Bazley's bounds for two charged anyons with statistics parameter 1/3 in a trap

Two anyons in a plane gain the phase exp(iπα), α = 1/3, on exchange, and their wavefunction vanishes at contact. They have H = ½(p₁² + p₂² + r₁² + r₂²) + V in oscillator units, with V = 8/r at distance r. E is the second level with relative angular momentum 2 + α and an unexcited centre of mass.

Bounds are rounded outwards (lower ones down, upper ones up). Gaps and other percentages come from the printed numbers.

Write the state as f(r) times the free r^(7/3) exp(−r²/4). On f, H = 13/3 + K + V, and means ⟨…⟩ have the weight r^(17/3) exp(−r²/2). Here Krᵏ = k rᵏ − k(k + 14/3) rᵏ⁻², so Kr² = −40/3 + 2r² and Kr⁴ = −(104/3)r² + 4r⁴. ⟨Krᵏ⟩ = 0 and ⟨r⟩ = μ = √2 Γ(23/6)/Γ(10/3) ≈ 2.487298 give ⟨r⁻¹⟩ = (3/17)μ, ⟨r²⟩ = 20/3, ⟨r³⟩ = (23/3)μ, ⟨r⁴⟩ = 520/9, ⟨r⁵⟩ = (667/9)μ, ⟨r⁶⟩ = 16640/27, ⟨r⁷⟩ = (23345/27)μ, ⟨r⁸⟩ = 632320/81 and ⟨r⁹⟩ = (957145/81)μ.

K has eigenfunctions f₀ = 1, f₁ = 1 − (3/20)r² and f₂ = 1 − (3/10)r² + (9/520)r⁴, at 0, 2 and 4, and ⟨f₁²⟩ = ⟨1 − (3/10)r² + (9/400)r⁴⟩ = 1 − 2 + 13/10 = 3/10 and ⟨f₂²⟩ = ⟨1 − (3/5)r² + (81/650)r⁴ − (27/2600)r⁶ + (81/270400)r⁸⟩ = 1 − 4 + 36/5 − 32/5 + 152/65 = 9/65. If P projects on the first n, Schwarz's inequality gives Bazley's V ≥ P(PV⁻¹P)⁻¹P. K plus this smaller operator is an n × n matrix with all other levels untouched, so its levels are lower bounds. V⁻¹ = r/8 needs
⟨f₀|r|f₀⟩ = ⟨r⟩ = μ
⟨f₀|r|f₁⟩ = ⟨r − (3/20)r³⟩ = μ − (23/20)μ = −(3/20)μ
⟨f₁|r|f₁⟩ = ⟨r − (3/10)r³ + (9/400)r⁵⟩ = μ − (23/10)μ + (667/400)μ = (147/400)μ
⟨f₀|r|f₂⟩ = ⟨r − (3/10)r³ + (9/520)r⁵⟩ = μ − (23/10)μ + (667/520)μ = −(9/520)μ
⟨f₁|r|f₂⟩ = ⟨r − (9/20)r³ + (81/1300)r⁵ − (27/10400)r⁷⟩ = μ − (69/20)μ + (6003/1300)μ − (4669/2080)μ = −(801/10400)μ
⟨f₂|r|f₂⟩ = ⟨r − (3/5)r³ + (81/650)r⁵ − (27/2600)r⁷ + (81/270400)r⁹⟩ = μ − (23/5)μ + (6003/650)μ − (4669/520)μ + (191429/54080)μ = (53073/270400)μ.
Normalized, V⁻¹ ≈ [[0.3109, −0.08515, −0.01446], [−0.08515, 0.3809, −0.1175], [−0.01446, −0.1175, 0.4407]], which is inverted before rounding.
For n = 2, inverting and adding K gives [[3.426, 0.766], [0.766, 4.797]], with second eigenvalue 4.1115 + √(0.6855² + 0.766²) ≈ 5.139. Merging all its eigenvalues, 3.084 and 5.139, with the untouched 4, 6, … leaves E − 13/3 ≥ 4.000.
For n = 3, inverting and adding K gives [[3.47493, 0.88479, 0.34989], [0.88479, 5.08614, 0.85175], [0.34989, 0.85175, 6.50749]], with second eigenvalue 4.938 < 6, so E − 13/3 ≥ 4.937.

From above, ⟨1/r − (3/20)r⟩ = (3/17)μ − (3/20)μ = (9/340)μ and ⟨1/r − (3/10)r + (9/400)r³⟩ = (3/17)μ − (3/10)μ + (69/400)μ = (333/6800)μ give the Ritz matrix [[3.5115, 0.9617], [0.9617, 5.2481]], with second eigenvalue 4.3798 + √(0.8683² + 0.9617²) ≈ 5.675. Here are the bounds on E − 13/3, with gaps relative to V's shift of this level, about 2.94.
n | lower | upper | gap
2 | 4.000 | 5.676 | 57%
3 | 4.9375 | 4.9388 | 0.044%
4 | 4.9375 | 4.9388 | 0.044%
8 | 4.93798 | 4.93824 | 0.0088%
16 | 4.938122 | 4.938160 | 0.0013%
32 | 4.9381474 | 4.9381526 | 0.00018%
The last step divides the gap by 0.0013/0.00018 ≈ 7.2 ≈ 2^2.8, and 85% of the rest is the lower bound's, measured from the middle of the final enclosure. Even functions miss the cusp f′(0)/f(0) = 24/17. Inner projections and Rayleigh–Ritz on 6 powers of r, odd ones included (20 ms), give 4.9381518061 ≤ E − 13/3 ≤ 4.9381518080. Altogether 9.2714851394 ≤ E ≤ 9.2714851414.